Exact dimer ground states of a spin-(½, ½, 3/2, 3/2) chain with two dimers per cell

Each cell n ∈ ℤ has spins aₙ, bₙ, cₙ and dₙ of lengths ½, ½, 3/2 and 3/2 (ħ = 1), in that order. With Tₙ = aₙ + bₙ and Uₙ = cₙ + dₙ,

H = D + λV, D = Σₙ [0.5 Tₙ² + 0.5 Uₙ²], V = Σₙ [cₙ·Tₙ₊₁ + bₙ·Uₙ + 2 aₙ₊₁·Uₙ].

Singlets on these dimers have energy 0. Bracket the range −λ₋ ≤ λ ≤ λ₊ in which no state is lower.

Bounds are rounded outwards (lower ones down, upper ones up), but values after ≈ are rounded to the nearest. Percentages come from the printed bounds.

If C is a spin, or a sum of spins, outside a dimer of total spin T, and has length at most ℓ, then −r T²/2 ≤ C·T ≤ ℓ T²/2, with r = 1 for ℓ = ½ and ℓ + 1 otherwise, the triplet being the worst case. H ≥ 0 as long as each dimer's term in D pays for its terms in λV.

For λ > 0, the terms of V, grouped by dimer, obey cₙ₋₁·Tₙ ≥ −(5/2) Tₙ²/2 and (bₙ + aₙ₊₁)·Uₙ + aₙ₊₁·Uₙ ≥ −(2 + 1) Uₙ²/2, so λ₊ ≥ 1/3. H is also the sum of the translates of

0.5 T₂² + 0.5 U₁² + λ[c₁·T₂ + b₁·U₁ + 2 a₂·U₁],

which on b₁…b₂ first turns negative at |λ| = 0.4071 for total spin ½, 0.5283 for 3/2, 1.0080 for 5/2 and 2.1887 for 7/2 (and no sooner for any other), so λ₊ ≥ 0.407.

Any state with ⟨λV⟩ < 0 wins once |λ| > ⟨D⟩/|⟨V⟩|. Trial states that gained little or nothing are left out. As a product state that repeats every two cells, couple d₁ + a₂ (spin 2) with c₁ to total spin ½, pointing down, so that ⟨c₁·d₁⟩ = −27/8, ⟨c₁·a₂⟩ = −9/8, ⟨dᶻ₁⟩ = −3/4, ⟨aᶻ₂⟩ = −1/4 and ⟨cᶻ₁⟩ = 1/2; likewise d₂ + a₃ with c₂, pointing up; point b₁ up and b₂ down. Per cell this has ⟨D⟩ = 5/4 and ⟨V⟩ = −9/4, so λ₊ ≤ 5/9 ≈ 0.5556. The best state of a finite run, with singlets elsewhere, gives λ₊ ≤ 0.4975 on c₁…b₂ (total spin 1), 0.4759 on a₁…b₂ (1) and 0.4487 on c₁…b₃ (1). Matrix-product states of bond dimension χ give λ₊ ≤ 1.5492/3.7314 ≤ 0.4152 (χ = 8) and 1.4617/3.5299 ≤ 0.4141 (χ = 16). Sharing each term among its copies in a cluster, equally or optimally, gives these lower bounds on λ₊:

best cluster tried of each length | equal shares | optimized | short of 0.4141 by | time
b₁…b₂ | 0.4070 | 0.4070 | 1.7% | 0.03 s
a₁…b₂ | 0.344 | 0.4072 | 1.7% | 0.04 s
b₁…d₂ | 0.313 | 0.4074 | 1.6% | 0.3 s
c₁…b₃ | 0.392 | 0.4101 | 0.97% | 1 s
b₁…b₃ | 0.4070 | 0.4124 | 0.41% | 3 s

So 0.4124 ≤ λ₊ ≤ 0.4141. The lower bound comes from the row b₁…b₃, and the upper from the state with χ = 16, by separate certificates that are not printed.

For λ < 0, the terms of −V, grouped by dimer, obey −cₙ₋₁·Tₙ ≥ −(3/2) Tₙ²/2 and −(bₙ + aₙ₊₁)·Uₙ − aₙ₊₁·Uₙ ≥ −(1 + 1/2) Uₙ²/2, so λ₋ ≥ 2/3. H is also the sum of the translates of

0.5 T₂² + 0.5 U₁² + λ[c₁·T₂ + b₁·U₁ + 2 a₂·U₁],

which on b₁…b₂ first turns negative at |λ| = 1.0606 for total spin ½, 0.6933 for 3/2, 0.7909 for 5/2 and 0.9514 for 7/2 (and no sooner for any other), so λ₋ ≥ 0.693.

As a product state that repeats every cell, couple c₁ + b₂ (spin 2) with d₁ to total spin ½, pointing up, so that ⟨c₁·d₁⟩ = −27/8, ⟨d₁·b₂⟩ = −9/8, ⟨cᶻ₁⟩ = 3/4, ⟨bᶻ₂⟩ = 1/4 and ⟨dᶻ₁⟩ = −1/2; point a₁ up. Per cell this has ⟨D⟩ = 5/4 and ⟨V⟩ = 23/16, so λ₋ ≤ 20/23 ≈ 0.8696. Finite runs give λ₋ ≤ 0.8391 on c₁…b₂ (total spin 1), 0.7749 on a₁…b₂ (1) and 0.7368 on c₁…b₃ (1). Matrix-product states give λ₋ ≤ 1.0094/1.3843 ≤ 0.7292 (χ = 8), 0.9637/1.3397 ≤ 0.7194 (χ = 16) and 0.9622/1.3402 ≤ 0.718 (χ = 32). Clusters give these lower bounds on λ₋:

best cluster tried of each length | equal shares | optimized | short of 0.718 by | time
b₁…b₂ | 0.693 | 0.693 | 3.5% | 0.02 s
c₁…d₂ | 0.598 | 0.693 | 3.5% | 0.07 s
b₁…d₂ | 0.518 | 0.699 | 2.6% | 0.2 s
b₁…a₃ | 0.694 | 0.701 | 2.4% | 1 s
b₁…b₃ | 0.693 | 0.704 | 1.9% | 4 s

So 0.704 ≤ λ₋ ≤ 0.718. The lower bound comes from the row b₁…b₃, and the upper from the state with χ = 32, by separate certificates that are not printed.